The ground-state spin of Cr₉ as a 9-site fragment of the kagome lattice

All 9 sites are Cr³⁺ (s = 3/2). H = Σ J Sᵢ·Sⱼ over 11 bonds (model values, cm⁻¹):
J = 12 on 1–3, 2–3, 5–6, 5–7, 6–7
J = 4 on 1–2, 3–4, 3–5, 4–5, 6–8, 7–9
Without diagonalizing, which total spin from 1/2 to 27/2 has the least energy E(S)? M is the total Sᶻ.

Bounds are rounded outwards (lower ones down, upper ones up). Differences and the percentage come from the printed bounds.

Lieb–Mattis fails on the loop 1–2–3–1, with its 3 antiferromagnetic bonds. A best collinear state turns 3, 6, 7 down and frustrates 1–2, 4–5, 6–7, for an energy −189 + 2×45 = −99 and |M| = 9/2. Others tie with it at |M| = 3/2.

S(A) sums the spins on the sites A, and a ⊗ b → c gives the sizes of two spins and of their sum. In a coupled state Sᵢ acts as gᵢS(A) (projection theorem), with g = 1 at first. Joining A to B adds the energy K times the product S(A)·S(B), where K = Σ J gᵢgⱼ over the bonds between them:
  Align S(1,2) to 3: g = 1/2, inner bonds 4×2.25 = 9.
  Align S(7,8) to 3: g = 1/2.
  S(1,2) with S₃, 3 ⊗ 3/2 → 3/2: product (3.75 − 12 − 3.75)/2 = −6, K = 2×12×(1/2) = 12, energy −72; g scales by (12 − 6)/3.75 = 8/5 and −3/5.
  S(7,8) with S₉, 3 ⊗ 3/2 → 3/2: product (3.75 − 12 − 3.75)/2 = −6, K = 4×(1/2) = 2, energy −12; g scales by (12 − 6)/3.75 = 8/5 and −3/5.
  S₆ with S(7,8,9), 3/2 ⊗ 3/2 → 1: product (2 − 3.75 − 3.75)/2 = −2.75, K = 12×(4/5) + 4×(4/5) = 12.8, energy −35.2; g scales by 1/2 and 1/2.
  S₅ with S(6,7,8,9), 3/2 ⊗ 1 → 1/2: product (0.75 − 3.75 − 2)/2 = −2.5, K = 12×(1/2) + 12×(2/5) = 10.8, energy −27; g scales by (3.75 − 2.5)/0.75 = 5/3 and −2/3.
  S₄ with S(5…9), 3/2 ⊗ 1/2 → 1: product (2 − 3.75 − 0.75)/2 = −1.25, K = 4×(5/3) = 20/3, energy −25/3; g scales by (3.75 − 1.25)/2 = 5/4 and −1/4.
  S(1,2,3) with S(4…9), 3/2 ⊗ 1 → 5/2: product (8.75 − 3.75 − 2)/2 = 1.5, K = 4×(−3/5)×(5/4) + 4×(−3/5)×(−5/12) = −2, energy −3.
So min E ≤ 9 − 72 − 12 − 35.2 − 27 − 25/3 − 3 = −2228/15, with S = 5/2. A matrix-product state certifies E(5/2) ≤ −155.7. Any sector with a lower bound above that is out.

Split H − 26M into solvable pieces, whose minima add up to a lower bound. M′ is a piece's own M:
  4 S₄·S₅ − 8M′ is least at 3/2 ⊗ 3/2 → 1: 4×(−2.75) − 8×1 = −19
  4 S₆·S₈ − 8M′ is least at 3/2 ⊗ 3/2 → 1: 4×(−2.75) − 8×1 = −19; likewise S₇·S₉
  4 S₃·S(1,2,4) − 16M′ is least at 3/2 ⊗ 9/2 → 3: 4×(−8.25) − 16×3 = −81
  4 S₃·S(1,2,5) is least at 3/2 ⊗ 9/2 → 3: 4×(−8.25) = −33
  2 S(1,2,3)² − 10M′ is least at spin 3/2: 2×3.75 − 10×(3/2) = −7.5
  6 S(5,6,7)² − 18M′ is least at spin 1/2: 6×0.75 − 18×(1/2) = −4.5
Bonds in several pieces get their full J: 3×4 = 12 on 1–3 (and bonds equivalent by symmetry). The pieces' fields total 16 + 10 = 26 on 1, 2, 3; 16 + 8 = 24 on 4; 18 + 8 = 26 on 5, 6, 7; 8 on 8, 9. The field missing on single spins costs at most 2×(3/2) + 2×18×(3/2) = 57. Subtract the squares' s(s+1) terms, 90. The sum is −19 − 2×19 − 81 − 33 − 7.5 − 4.5 − 57 − 90 = −330, so at M = S, E(S) ≥ −330 + 26S. That reaches −155.7 at S ≈ 6.70, and excludes S ≥ 15/2.

A moment bound minimizes ⟨H⟩ requiring only ⟨O†O⟩ ≥ 0 for spin polynomials O of a given degree (at degree 3, scalars and vectors on connected sites), and that S² acts as S(S+1) in the moments used. Optimality adds two facts about a sector's lowest state: ⟨[H, Sᵢ·Sⱼ×Sₖ]⟩ = 0, and ⟨[O, [H, O]]⟩ ≥ 0 for O = Σ c Sᵢ·Sⱼ. Certified bounds on E(S) (costs are for S = 5/2), with a dash where one wasn't run:
S | multiplets | degree 1 (19 moments, <0.1 s) ≥ | degree 2 (282, 0.2 s) ≥ | + optimality (282, 0.4 s) ≥ | + degree 3 (787, 1 s) ≥ | trial ≤
1/2 | 2400 | −188.91 | −156.41 | −155.96 | −154.01 | –
3/2 | 4269 | −192.51 | −159.04 | −158.37 | −156.24 | −155.49
5/2 | 5256 | −194.44 | −159.20 | −158.59 | −156.40 | −155.70
7/2 | 5300 | −195.00 | −158.39 | −157.83 | −155.63 | −154.64
9/2 | 4600 | −194.11 | −156.22 | −155.75 | −153.69 | –
11/2 | 3501 | −191.43 | −151.84 | – | – | –
13/2 | 2352 | −186.18 | −140.19 | – | – | –
The spins not listed are already excluded.

Degree 1 removes none; degree 2 removes S = 11/2 and 13/2; optimality removes none; degree 3 removes S = 1/2, 7/2 and 9/2. E(5/2) is enclosed to 0.7 cm⁻¹ (0.45% of 155.7). The bounds don't decide between S = 3/2 and 5/2. The trial energy for S = 3/2 is 0.21 cm⁻¹ above that for 5/2, and E(3/2) is enclosed to 0.75.

Uncertified mean ⟨Sᶻᵢ⟩ at M = S = 5/2 in the last relaxation (trial state in brackets): 1.22 (1.22) on {1,2}, −0.97 (−0.97) on {3}, 0.77 (0.69) on {4}, 0.09 (0.16) on {5}, −0.06 (−0.08) on {6,7}, 0.14 (0.17) on {8,9}. Over all sites they add up to M, apart from rounding.